Which operators carry a lower bound: 8 electrons in 6 orbitals of hydrazoic acid with its N1–N2–N3 angle at 180°

Hydrazoic acid (HN₃, SMILES N=[N+]=[N-], with its heavy atoms numbered from the left), with its N1–N2–N3 angle set to 180°. It lies in the xy plane. Bond lengths in Å: N1–N2 1.19; N2–N3 1.12. We keep 8 electrons in 6 localized RHF/6-31G orbitals, and freeze the other 14. Filled in the mean field: 1 = sp(N3), 2 = π(N2–N3), 3 = πz(N2–N3), 4 = πz(N1–N2). Empty: 5 = π*(N2–N3), 6 = πz*(N1–N2–N3).

Let a_p and b_p remove an up and a down electron from orbital p, and E_pq = a_p†a_q + b_p†b_q. Then H = Σ h_pq E_pq + ½ Σ (pq|rs) (E_pq E_rs − δ_qr E_ps) is defined by these rounded integrals, with h_pq = h_qp and (pq|rs) = (qp|rs) = (rs|pq). Any others are set to zero. That can drop small repulsion integrals, apart from their mean field, which we add to h. With that and the rounding, this H is only a model of the active space. Energies are in millihartree.
h11 = −3846, h22 = −3822, h33 = −3815, h44 = −2855, h55 = −3428, h66 = −3192, h12 = 1, h25 = 109, h34 = −160, h36 = −112, h46 = 450
(11|11) = 764, (11|22) = 461, (11|33) = 521, (11|44) = 246, (11|55) = 519, (11|66) = 435, (22|22) = 570, (22|33) = 514, (22|44) = 350, (22|55) = 551, (22|66) = 488, (33|33) = 566, (33|44) = 333, (33|55) = 514, (33|66) = 508, (44|44) = 548, (44|55) = 364, (44|66) = 440, (55|55) = 569, (55|66) = 498, (66|66) = 532
(12|12) = 39, (13|13) = 59, (14|14) = 9, (15|15) = 68, (16|16) = 47, (23|23) = 21, (24|24) = 5, (25|25) = 164, (26|26) = 14, (34|34) = 35, (35|35) = 17, (36|36) = 144, (45|45) = 7, (46|46) = 122, (56|56) = 19
(11|25) = −153, (11|34) = −55, (11|36) = 157, (11|46) = −109, (22|25) = 40, (22|34) = 30, (22|36) = −21, (22|46) = −96, (33|25) = −17, (33|34) = 8, (33|36) = 31, (33|46) = −115, (44|25) = 70, (44|34) = 27, (44|36) = −79, (44|46) = 96, (55|15) = −2, (55|25) = −3, (55|34) = 12, (55|36) = 11, (55|46) = −81, (66|25) = 40, (66|34) = 28, (66|36) = −36, (66|46) = −49
(12|15) = −49, (13|14) = −22, (13|16) = 50, (14|16) = −20, (23|24) = 3, (23|26) = −3, (23|35) = −3, (23|45) = 9, (23|56) = −18, (24|26) = −8, (24|35) = 7, (24|45) = 2, (24|56) = −3, (25|34) = 58, (25|36) = −124, (25|46) = 4, (26|35) = −14, (26|45) = −3, (26|56) = 3, (34|36) = −66, (34|46) = −15, (35|56) = 2, (36|46) = −13, (45|56) = −6

E₀ is the lowest energy of this finite-basis H for 8 electrons with total spin 0. ⟨H⟩ is linear in the moments γ_pq = ⟨E_pq⟩ and Γ(pq|rs) = ⟨E_pq E_rs⟩ − δ_qr γ_ps, the spin-free one- and two-electron reduced density matrices (RDMs). As H is real, we can take the state to be real, with γ_pq = γ_qp and Γ(pq|rs) = Γ(rs|pq) = Γ(qp|sr). Minimizing ⟨H⟩ over all values of the moments that meet a chosen set of necessary conditions is a semidefinite program, and gives a lower bound (the variational 2-RDM method, or bootstrap).

Our operators are the excitations E_pq, the triplet excitations M_pq = √6 b_p†a_q, the singlet pairs S_pq = b_q a_p + b_p a_q, the triplet pairs T_pq = √6 a_q a_p, the hole pairs S† and T†, and c_p = √2 a_p and c†. The square roots only clear fractions. Averaging a state over all directions of its spin leaves γ and Γ unchanged, so we always do so, for trial states too. Then γ and Γ determine the averages of our operators' products. Normal ordering gives
⟨E_pq†E_rs⟩ = δ_pr γ_qs + Γ(qp|rs)
⟨M_pq†M_rs⟩ = 3δ_pr γ_qs − Γ(qp|rs) − 2Γ(qs|rp)
⟨S_pq†S_rs⟩ = Γ(pr|qs) + Γ(ps|qr)
⟨T_pq†T_rs⟩ = Γ(pr|qs) − Γ(ps|qr)
For holes, add 2δ_pq w_rs + 2δ_rs w_pq − δ_ps w_rq − δ_rq w_ps to each Γ(pq|rs), where w = δ − γ.

The N-representability conditions that we impose are:
- Sum rules, two for the number of electrons and one for the total spin: R = Σ γ_pp − 8, R_pq = Σ_r Γ(pq|rr) − 7γ_pq and V_pq = Σ_r Γ(pr|rq) + 2γ_pq are zero.
- Box bounds: 0 ≤ γ_pp ≤ 2, 0 ≤ Γ(pp|qq) ≤ 4, and any other γ is within ±1 and Γ within ±2.
- ⟨A†A⟩ ≥ 0 for each single operator A above.
- The square O†O has ⟨O†O⟩ ≥ 0 for every real combination O of the operators in a chosen basis, so that their moment matrix ⟨A†B⟩ is positive semidefinite. It has a block for each type of operator, and the constant 1 counts as type E. Complete blocks give the P (S, T), Q (S†, T†) and G (E, M) conditions.

This H is small enough to diagonalize, so we do that first. To make a trial state, we take the main kets of the exact lowest state, and optimize and round their amplitudes. This trial state, which we don't normalize, gives an upper bound. In its kets, pq creates the singlet pair a_p†b_q† + a_q†b_p†, and pp creates a_p†b_p†.
ψ = 200|11 22 33 44⟩ − 25|11 33 44 55⟩ − 24|11 22 33 66⟩ − 23|11 22 44 66⟩ + 12|11 25 36 44⟩ − 9|11 22 34 66⟩ − 9|22 33 44 55⟩ − 7|11 22 36 44⟩ + 6|11 44 55 66⟩ − 5|22 33 44 66⟩ − 4|11 23 44 56⟩ − 4|11 25 33 44⟩ − 3|11 22 44 55⟩ + 3|11 25 34 66⟩ + 3|11 33 55 66⟩ − 2|11 25 33 46⟩ + 2|11 25 44 66⟩ + 2|11 34 55 66⟩ − |22 36 44 55⟩ + |25 33 44 66⟩
Its energy is U ≈ −16955.861, and its correlation energy, counted from its first ket, is 92. The orbitals hold 1.99, 1.95, 1.95, 1.97, 0.06 and 0.09 electrons, each rounded separately. By the gap we mean U minus the lower bound, and by a gain or loss a rise or fall of the lower bound. We also use E₀ to judge our progress and decide when to stop.

We start with all 157 operators in the basis. The bound is then −16961.02, and the gap is 5.16. Adding the T1 and T2 conditions as well, ⟨O†O + OO†⟩ ≥ 0 for every cubic O, would leave 1.108. The question is which of our operators the bound needs, if we let the gap grow to a limit of about 22. Choices are made before rounding, and ties or very near ties are broken arbitrarily. Gains, losses and computed bounds follow from the rounded gaps, so a very small gain or loss shows as zero. Moments, matrix entries, weights and other diagnostics are each rounded from unrounded values, so they can disagree in the last digits, or show as zero when small. Numbers are computed in floating point unless they are called proved. Proved bounds are rounded outwards, and the windows between them come from the printed numbers, as do percentages. By the minimizer we mean the optimal moments, taken near their analytic centre if they aren't unique.

Leaving aside the smallest blocks:
block | operators | gap without it | gap with no other block
E | 37 | 204.5 | 88.0
M | 36 | 7.54 | 1441
S | 21 | 5.83 | 4277
S† | 21 | 26.37 | 3622
T | 15 | 5.16 | 9564
T† | 15 | 6.79 | 9552

The dual solution is a certificate: it writes ⟨H⟩ as the bound plus nonnegative terms, such as weighted squares. A term's slack is its value in ψ, so the slacks add up to the gap and show where the bound, or ψ, falls short. In a tight certificate, an operator's square can therefore have a large weight only if the operator nearly annihilates ψ. A certificate's split into squares isn't unique, so squares that we quote in different places can come from different splits.

These are some of the certificate's main squares:
weight | operator | slack
282 | S11† + 0.09 S36† − 0.09 S25† + 0.06 S55† + … | 0.2
279 | E25 − 0.56 E36 + 0.41 E44 − 1.8 + … | 1.4
152 | M44 + 0.88 M66 + 0.88 M55 + 0.86 M22 + … | 0.03
146 | E36 − 0.43 E44 − 0.37 E66 + 1.69 + … | 0.5
46 | M46 − 0.44 M66 − 0.23 M33 − 0.16 M55 + … | 0.1
40 | S44† + 0.71 S33† + 0.36 S34† + 0.21 S66† + … | 0.1
34 | T35† − 0.83 T26† + 0.41 T45† + 0.14 T24† + … | 0.5
24 | M25 − 0.63 M36 − 0.22 M43 − 0.17 M34 + … | 0.2
To see why S11† and S55† go together, note that S11†|22 33 44 55⟩ = S55†|11 22 33 44⟩. These kets have amplitudes −9 and 200 in ψ, so they cancel in S11† + 0.045 S55†. Its square averages to 0.0031 in ψ, against 0.010 for S11† alone.
Since E25 puts an electron into the nearly full π(N2–N3), it nearly annihilates ψ, and its square averages to only 0.072 there.
The sum M22 + M55 is √6 times the spin-lowering operator of π(N2–N3) and π*(N2–N3) together, whose spins largely cancel: its square averages to 0.0089 in ψ, against 0.064 for M55 alone.

Losses from leaving out sum rules instead: the R_pp → 0.00; the other R_pq → 0.00; the spin rules → 0.20; all but R → 2.04.

We first remove the whole of blocks T, c and c†, which leaves a gap of 5.16. We then try removing each operator in turn, and drop E11, E12, E13, E14, E15, E16, E21, E31, E41, E51, E53, E61, M11, M12, M13, M14, M16, M21, M23, M24, M31, M32, M41, M42, M45, M51, M54, M61, M65, S12, S13, S14, S15, S16, S23, S24, S25, S26, S35, S36, S45, S46, S56, S35† and T14†, which add little. That leaves a gap of 5.27. From here we remove one operator at a time. Removing an operator is like adding an infinite ε to its diagonal entry in the moment matrix. As ε grows, the bound falls at the rate Z, the operator's diagonal entry in the certificate's Gram matrix. But Z shrinks as other operators take over, at first over the range r = −Z/(dZ/dε). So Zr is a rough guide to the loss. It is usually too low, and far too low if the others can't take over fully. One extra solve gives Z and r for every operator, from the interior-point solver's Hessian on the central path at a barrier weight of gap/200. The first time, we try every removal by solving again. After that we try the four with the least Zr, five at random, and those that lost least when last tried. We take the one that loses least, and the tables show it with a random sample of the others that we tried.

Next we remove these, with the gap after each: M56 → 5.27; E24 → 5.27; M26 → 5.28; M35 → 5.28; M53 → 5.28; M62 → 5.28; S26† → 5.31; T34† → 5.34; T16† → 5.37; T13† → 5.37; T12† → 5.41.

With 74 operators left, the gap is 5.41. We try 12 removals, and show 8.
operator | Z | r | Zr | loss
E45 | 6.1 | 0.016 | 0.10 | 0.25
E54 | 0.028 | 1.7 | 0.048 | 0.07
M15 | 1.9 | 0.036 | 0.068 | 6.06
M34 | 3.1 | 0.046 | 0.14 | 0.24
S55 | 5.1 | 0.029 | 0.15 | 0.92
S12† | 60 | 0.0035 | 0.21 | 0.09
S24† | 12 | 0.0066 | 0.079 | 0.06
T46† | 26 | 0.0094 | 0.24 | 0.55
We remove S24†, which puts a singlet pair into π(N2–N3) and πz(N1–N2).
The new minimizer has Γ(22|44) = 3.808 (3.832 in ψ) and Γ(22|33) = 3.787 (3.811 in ψ). For A = S24†, B = S23† and C = S56†,
⟨A†A⟩ = 2 − γ22 − γ44 + Γ(22|44) + Γ(24|42) = 0
⟨A†B⟩ = −γ34 + Γ(22|34) + Γ(23|42) = −0.0111, ⟨B†B⟩ = 2 − γ22 − γ33 + Γ(22|33) + Γ(23|32) = 0.034
⟨A†C⟩ = Γ(25|46) + Γ(26|45) = −0.033, ⟨B†C⟩ = Γ(25|36) + Γ(26|35) = 0.250, ⟨C†C⟩ = 2 − γ55 − γ66 + Γ(55|66) + Γ(56|65) = 1.88
So O = A + 0.9B − 0.1C has ⟨O†O⟩ = −0.012, against 0.0013 in ψ.

Next we remove these, with the gap after each: S45† → 5.53; E54 → 5.60; S12† → 5.70; S16† → 5.76; S14† → 5.87; S13† → 5.87.

With 67 operators left, the gap is 5.87. We try 13 removals, and show 7.
operator | Z | r | Zr | loss
M44 | 115 | 0.015 | 1.7 | 4.33
S11 | 0.062 | 2.0 | 0.12 | 0.19
S34 | 0.11 | 0.84 | 0.092 | 0.11
S44 | 0.26 | 1.1 | 0.29 | 0.50
T15† | 6.1 | 0.0070 | 0.043 | 1.98
T46† | 22 | 0.012 | 0.26 | 0.52
T56† | 0.23 | 2.3 | 0.53 | 0.61
We remove S34, which takes a singlet pair from πz(N2–N3) and πz(N1–N2).

Next we remove these, with the gap after each: S11 → 6.17; E42 → 6.38.

With 64 operators left, the gap is 6.38. We try 15 removals, and show 5.
operator | Z | r | Zr | loss
E23 | 3.4 | 0.035 | 0.12 | 8.20
E43 | 11 | 0.032 | 0.35 | 1.23
E56 | 2.3 | 0.043 | 0.10 | 0.27
E62 | 0.12 | 1.0 | 0.12 | 0.25
S56† | 0.93 | 1.0 | 0.93 | 0.79
We remove E62, which moves an electron from π(N2–N3) to πz*(N1–N2–N3).
The new minimizer has Γ(35|53) = −0.072 (−0.051 in ψ; coefficient 17 in ⟨H⟩). For A = E35, B = E65, C = E32 and D = E62,
⟨A†A⟩ = γ55 + Γ(35|53) = 0.0011
⟨A†B⟩ = Γ(35|56) = −0.0053, ⟨B†B⟩ = γ55 + Γ(56|65) = 0.068
⟨A†C⟩ = γ25 + Γ(23|35) = −0.0029, ⟨B†C⟩ = Γ(23|65) = 0.0585, ⟨C†C⟩ = γ22 + Γ(23|32) = 0.061
⟨A†D⟩ = Γ(26|35) = −0.062, ⟨B†D⟩ = γ25 + Γ(26|65) = −0.041, ⟨C†D⟩ = Γ(23|62) = 0.066, ⟨D†D⟩ = γ22 + Γ(26|62) = 1.85
So O = A + 0.5B − 0.4C + 0.06D has ⟨O†O⟩ = −0.0049, against 0.0049 in ψ.

Next we remove E56, which leaves a gap of 6.90.

With 62 operators left, the gap is 6.90. We try 12 removals, and show 7.
operator | Z | r | Zr | loss
E32 | 5.5 | 0.014 | 0.077 | 0.08
S22 | 0.12 | 1.5 | 0.18 | 0.29
S33 | 0.12 | 1.4 | 0.17 | 0.31
S44 | 0.10 | 1.2 | 0.12 | 0.19
S15† | 15 | 0.0034 | 0.051 | 1.98
S23† | 59 | 0.054 | 3.2 | 0.93
T25† | 57 | 0.0015 | 0.086 | 3.07
We remove E32, which moves an electron from π(N2–N3) to πz(N2–N3).
The new minimizer has Γ(23|65) = 0.061 (0.044 in ψ; coefficient −36 in ⟨H⟩) and Γ(26|56) = −0.011 (0.001 in ψ; coefficient 6 in ⟨H⟩). For A = E26, B = E65 and C = E32,
⟨A†A⟩ = γ66 + Γ(26|62) = 0.003
⟨A†B⟩ = Γ(26|56) = −0.011, ⟨B†B⟩ = γ55 + Γ(56|65) = 0.063
⟨A†C⟩ = Γ(23|26) = 0.003, ⟨B†C⟩ = Γ(23|65) = 0.061, ⟨C†C⟩ = γ22 + Γ(23|32) = 0.061
So O = A + 0.8B − 0.7C has ⟨O†O⟩ = −0.017, against 0.017 in ψ.

With 61 operators left, the gap is 6.98. We try 11 removals, and show 7.
operator | Z | r | Zr | loss
E35 | 43 | 0.0070 | 0.30 | 0.96
M44 | 125 | 0.026 | 3.3 | 15.07
S44 | 0.10 | 1.3 | 0.13 | 0.22
S15† | 16 | 0.0032 | 0.051 | 1.98
S33† | 38 | 0.059 | 2.2 | 151.1
T25† | 57 | 0.0014 | 0.080 | 3.05
T36† | 46 | 0.010 | 0.46 | 1.42
We remove S44, which takes a singlet pair from πz(N1–N2).

With 60 operators left, the gap is 7.20. We try 12 removals, and show 8.
operator | Z | r | Zr | loss
E45 | 6.7 | 0.026 | 0.17 | 7.98
M63 | 0.38 | 1.5 | 0.57 | 1.04
S22 | 0.15 | 1.6 | 0.24 | 0.42
S33 | 0.076 | 2.0 | 0.15 | 0.22
S15† | 18 | 0.0030 | 0.054 | 1.98
T15† | 6.3 | 0.0081 | 0.051 | 1.98
T25† | 57 | 0.0014 | 0.080 | 3.03
T46† | 21 | 0.015 | 0.32 | 0.51
We remove S33, which takes a singlet pair from πz(N2–N3).
The new minimizer has Γ(56|56) = −0.020 (0.005 in ψ; coefficient 19 in ⟨H⟩), Γ(26|26) = −0.076 (0.00 in ψ; coefficient 14 in ⟨H⟩), Γ(22|22) = 1.91, Γ(23|23) = 0.02, Γ(25|25) = −0.264, Γ(33|33) = 1.92, Γ(35|35) = −0.075, Γ(36|36) = −0.24, Γ(55|55) = 0.051 and Γ(66|66) = 0.066. For O = S55 + 0.8 S66 + 0.2 S22 + 0.1 S33,
⟨O†O⟩ = 2Γ(55|55) + 1.28Γ(66|66) + 0.08Γ(22|22) + 0.02Γ(33|33) + 3.2Γ(56|56) + 0.8Γ(25|25) + 0.4Γ(35|35) + 0.64Γ(26|26) + 0.32Γ(36|36) + 0.08Γ(23|23) = 0.378 (diagonal) − 0.429 (cross terms) = −0.051, against 0.087 in ψ.

Next we remove these, with the gap after each: S22 → 7.92; T46† → 8.39.

With 57 operators left, the gap is 8.39. We try 17 removals, and show 8.
operator | Z | r | Zr | loss
E43 | 16 | 0.020 | 0.32 | 1.70
E66 | 112 | 0.076 | 8.5 | 602
M15 | 2.5 | 0.036 | 0.090 | 6.08
M43 | 7.7 | 0.054 | 0.42 | 0.69
S55 | 3.4 | 0.25 | 0.85 | 21.6
T24† | 12 | 0.046 | 0.55 | 1.13
T36† | 21 | 0.0045 | 0.095 | 0.90
T56† | 0.25 | 3.2 | 0.80 | 1.15
We remove M43, which moves an electron from πz(N2–N3) to πz(N1–N2) and flips its spin.
The new minimizer has Γ(23|42) = −0.042 (−0.022 in ψ; coefficient 6 in ⟨H⟩), Γ(22|34) = 0.029 (0.042 in ψ; coefficient 60 in ⟨H⟩), γ22 = 1.935, γ33 = 1.938, γ44 = 1.960, Γ(22|22) = 1.910, Γ(33|44) = 3.810, Γ(34|34) = 0.034 and Γ(34|43) = −1.899. For O = M43 − 0.9 M22 + 0.8 M34,
⟨O†O⟩ = [3γ33 − 2Γ(33|44) − Γ(34|43)] + 0.81[3γ22 − 3Γ(22|22)] + 0.64[3γ44 − 2Γ(33|44) − Γ(34|43)] + 3.24[Γ(22|34) + 2Γ(23|42)] − 4.8Γ(34|34) = 0.093 + 0.061 + 0.102 − 0.178 − 0.163 = −0.085, against 0.10 in ψ.

With 56 operators left, the gap is 9.08. We try 11 removals, and show 5.
operator | Z | r | Zr | loss
E22 | 86 | 0.11 | 9.5 | 151.5
S15† | 14 | 0.0046 | 0.064 | 1.98
S34† | 27 | 0.027 | 0.73 | 129.6
T36† | 23 | 0.0044 | 0.10 | 0.91
T56† | 0.21 | 2.7 | 0.57 | 0.86
We remove T56†, which puts a triplet pair into π*(N2–N3) and πz*(N1–N2–N3).
The new minimizer has γ55 = 0.081 (0.057 in ψ) and Γ(22|36) = −0.148 (−0.116 in ψ; coefficient −42 in ⟨H⟩). For A = T23†, B = T26†, C = T35† and D = T56†,
⟨A†A⟩ = 6 − 3γ22 − 3γ33 + Γ(22|33) − Γ(23|32) = 0.029
⟨A†B⟩ = −3γ36 + Γ(22|36) − Γ(23|62) = −0.009, ⟨B†B⟩ = 6 − 3γ22 − 3γ66 + Γ(22|66) − Γ(26|62) = 0.142
⟨A†C⟩ = 3γ25 + Γ(23|35) − Γ(25|33) = −0.003, ⟨B†C⟩ = Γ(23|65) − Γ(25|63) = 0.135, ⟨C†C⟩ = 6 − 3γ33 − 3γ55 + Γ(33|55) − Γ(35|53) = 0.138
⟨A†D⟩ = Γ(25|36) − Γ(26|35) = 0.36, ⟨B†D⟩ = −3γ25 + Γ(25|66) − Γ(26|65) = 0.18, ⟨C†D⟩ = 3γ36 + Γ(35|56) − Γ(36|55) = −0.24, ⟨D†D⟩ = 6 − 3γ55 − 3γ66 + Γ(55|66) − Γ(56|65) = 5.56
So O = A + B − C − 0.1D has ⟨O†O⟩ = −0.073, against 0.042 in ψ.

With 55 operators left, the gap is 9.94. We try 9 removals, and show 6.
operator | Z | r | Zr | loss
M15 | 2.6 | 0.043 | 0.11 | 6.02
M63 | 0.43 | 2.0 | 0.86 | 1.21
S34† | 26 | 0.038 | 1.0 | 129.8
S55† | 2.5 | 4.2 | 11 | 215.1
T15† | 7.5 | 0.010 | 0.075 | 1.98
T36† | 24 | 0.0046 | 0.11 | 0.87
We remove T36†, which puts a triplet pair into πz(N2–N3) and πz*(N1–N2–N3).
The new minimizer has Γ(23|56) = 0.05 (0.00 in ψ; coefficient −36 in ⟨H⟩) and γ55 = 0.081 (0.057 in ψ). For A = T25† and B = T36†,
⟨A†A⟩ = 6 − 3γ22 − 3γ55 + Γ(22|55) − Γ(25|52) = 0
⟨A†B⟩ = Γ(23|56) − Γ(26|53) = 0.050, ⟨B†B⟩ = 6 − 3γ33 − 3γ66 + Γ(33|66) − Γ(36|63) = 0
So O = A − B has ⟨O†O⟩ = −0.10, against 0.002 in ψ.

With 54 operators left, the gap is 10.81. We try 13 removals, and show 6.
operator | Z | r | Zr | loss
E35 | 41 | 0.022 | 0.90 | 0.69
M63 | 0.45 | 2.0 | 0.90 | 1.30
S11† | 222 | 0.15 | 33 | 1004
T15† | 7.9 | 0.010 | 0.079 | 1.99
T24† | 9.3 | 0.051 | 0.47 | 0.87
T25† | 51 | 0.0021 | 0.11 | 1.99
We remove E35, which moves an electron from π*(N2–N3) to πz(N2–N3).
The new minimizer has Γ(35|54) = −0.040 (0.00 in ψ; coefficient 0 in ⟨H⟩), Γ(35|53) = −0.087 (−0.05 in ψ; coefficient 17 in ⟨H⟩), γ55 = 0.087 and Γ(45|54) = −0.05. For O = E35 + 0.7 E45,
⟨O†O⟩ = [γ55 + Γ(35|53)] + 0.49[γ55 + Γ(45|54)] + 1.4Γ(35|54) = 0.000 + 0.018 − 0.056 = −0.038, against 0.0039 in ψ.

With 53 operators left, the gap is 11.50. We try 13 removals, and show 6.
operator | Z | r | Zr | loss
E63 | 16 | 2.4 | 38 | 66.2
M25 | 25 | 0.13 | 3.3 | 27.3
M34 | 17 | 0.18 | 3.1 | 15.52
M55 | 118 | 0.044 | 5.2 | 212.6
M63 | 0.39 | 2.0 | 0.78 | 1.05
S15† | 13 | 0.0063 | 0.082 | 1.97
We remove M63, which moves an electron from πz(N2–N3) to πz*(N1–N2–N3) and flips its spin.
The new minimizer has Γ(36|46) = 0.102 (0.087 in ψ; coefficient −26 in ⟨H⟩) and Γ(36|36) = −0.241 (−0.221 in ψ; coefficient 144 in ⟨H⟩). For A = M36, B = M46, C = M63 and D = M64,
⟨A†A⟩ = 3γ66 − 2Γ(33|66) − Γ(36|63) = 0.099
⟨A†B⟩ = −2Γ(34|66) − Γ(36|64) = −0.059, ⟨B†B⟩ = 3γ66 − 2Γ(44|66) − Γ(46|64) = 0.114
⟨A†C⟩ = −3Γ(36|36) = 0.724, ⟨B†C⟩ = −3Γ(36|46) = −0.307, ⟨C†C⟩ = 3γ33 − 2Γ(33|66) − Γ(36|63) = 5.61
⟨A†D⟩ = −3Γ(36|46) = −0.31, ⟨B†D⟩ = −3Γ(46|46) = 0.74, ⟨C†D⟩ = 3γ34 − 2Γ(34|66) − Γ(36|64) = 0.03, ⟨D†D⟩ = 3γ44 − 2Γ(44|66) − Γ(46|64) = 5.69
So O = A − 0.8B − 0.2C + 0.15D has ⟨O†O⟩ = −0.041, against 0.024 in ψ.

Next we remove E26, which leaves a gap of 13.68.

With 51 operators left, the gap is 13.68. We try 13 removals, and show 7.
operator | Z | r | Zr | loss
E34 | 28 | 0.059 | 1.7 | 5.93
E55 | 52 | 0.27 | 14 | 519
M64 | 0.65 | 1.5 | 1.0 | 1.35
S15† | 12 | 0.0081 | 0.10 | 1.99
T15† | 9.2 | 0.012 | 0.11 | 1.99
T24† | 15 | 0.078 | 1.2 | 2.00
T45† | 6.4 | 0.20 | 1.3 | 4.03
We remove M64, which moves an electron from πz(N1–N2) to πz*(N1–N2–N3) and flips its spin.
The new minimizer has Γ(26|45) = 0.17 (0.02 in ψ; coefficient −6 in ⟨H⟩) and Γ(22|55) = 0.07 (0.03 in ψ). For A = M25, B = M46, C = M52 and D = M64,
⟨A†A⟩ = 3γ55 − 2Γ(22|55) − Γ(25|52) = 0.12
⟨A†B⟩ = −2Γ(24|65) − Γ(25|64) = −0.019, ⟨B†B⟩ = 3γ66 − 2Γ(44|66) − Γ(46|64) = 0.12
⟨A†C⟩ = −3Γ(25|25) = 0.76, ⟨B†C⟩ = −Γ(25|46) − 2Γ(26|45) = −0.35, ⟨C†C⟩ = 3γ22 − 2Γ(22|55) − Γ(25|52) = 5.65
⟨A†D⟩ = −Γ(25|46) − 2Γ(26|45) = −0.35, ⟨B†D⟩ = −3Γ(46|46) = 0.77, ⟨C†D⟩ = −2Γ(24|65) − Γ(25|64) = −0.02, ⟨D†D⟩ = 3γ44 − 2Γ(44|66) − Γ(46|64) = 5.68
So O = A − B − 0.2C + 0.2D has ⟨O†O⟩ = −0.16, against 0.079 in ψ.

Next we remove these, with the gap after each: S15† → 17.01; T15† → 17.01; T25† → 17.01.

With 47 operators left, the gap is 17.01. We try 11 removals, and show 6.
operator | Z | r | Zr | loss
E23 | 5.0 | 0.17 | 0.85 | 23.4
E45 | 2.7 | 0.064 | 0.17 | 7.98
E65 | 4.0 | 0.20 | 0.80 | 15.6
S11† | 216 | 0.21 | 45 | 1004
T24† | 13 | 0.083 | 1.1 | 2.12
T35† | 30 | 0.16 | 4.8 | 3.27
We remove T24†, which puts a triplet pair into π(N2–N3) and πz(N1–N2).

With 46 operators left, the gap is 19.13. We try 11 removals, and show 8.
operator | Z | r | Zr | loss
E45 | 2.9 | 0.067 | 0.19 | 8.06
E55 | 63 | 0.21 | 13 | 530
E64 | 2.8 | 1.1 | 3.1 | 4.68
E65 | 4.2 | 0.20 | 0.84 | 15.6
M66 | 126 | 0.14 | 18 | 214.6
S11† | 205 | 0.20 | 41 | 1004
T26† | 21 | 0.12 | 2.5 | 1.04
T35† | 24 | 0.12 | 2.9 | 1.23
We remove T26†, which puts a triplet pair into π(N2–N3) and πz*(N1–N2–N3).

Next we remove T35†, which leaves a gap of 20.37.

Every removal that we try now would take the gap past our limit, so we stop. A check of all the removals shows that the cheapest, of T23†, would raise it to 23.14. We end with these 44 operators, for which the bound is −16976.23 and the gap is 20.37:
Block E: 1, E22, E23, E25, E33, E34, E36, E43, E44, E45, E46, E52, E55, E63, E64, E65, E66
Block M: M15, M22, M25, M33, M34, M36, M44, M46, M52, M55, M66
Block S: S55, S66
Block S†: all but S12†, S13†, S14†, S15†, S16†, S24†, S26†, S35† and S45†
Block T†: T23†, T45†

Losses don't add. Two operators that can stand in for each other lose more together than the sum, and two that need each other lose less. We try a random 40 of the 538 pairs that share an orbital or a block. These are the three that lose most relative to the sum, the two that lose least, and three more at random:
A | B | without A | without B | without both
1 | E23 | 861 | 23.4 | 880
E44 | E66 | 1249 | 703 | 1473
E45 | S55 | 8.01 | 20.1 | 28.1
E63 | S23† | 70.9 | 6.77 | 99.4
E65 | S36† | 15.6 | 280 | 349
M34 | T45† | 142.0 | 2.77 | 168.6
S55 | S66 | 20.1 | 20.1 | 20.1
S22† | S56† | 215.5 | 6.77 | 222.7

The sum-of-squares certificate for the conditions that we chose, rounded to rational numbers and verified in exact arithmetic, proves E₀ ≥ −16976.24. These are some of its main squares:
weight | operator | slack
296 | E25 + 0.51 E44 + 0.5 E22 − 2.59 + … | 2.6
208 | M44 + 0.82 M66 + 0.77 M55 + 0.76 M33 + … | 0.7
200 | E36 − 0.56 E44 − 0.53 E66 + 2.58 + … | 1.6
155 | S44† + 0.27 S46† − 0.19 S36† + 0.18 S34† + … | 0.6
59 | E44 + 0.85 E33 + 0.84 E66 − 4.68 + … | 0.5
51 | M22 + 0.96 M55 + 0.77 M33 + 0.71 M66 + … | 1.8
Since E36 puts an electron into the nearly full πz(N2–N3), it nearly annihilates ψ, and its square averages to only 0.072 there.

With the trial state, we have proved −16976.24 ≤ E₀ ≤ −16955.86, a window of 20.38, or 22% of ψ's correlation energy. Our earlier diagonalization gave E₀ ≈ −16956.51, so the lower bound is off by 19.73 and the upper by 0.65.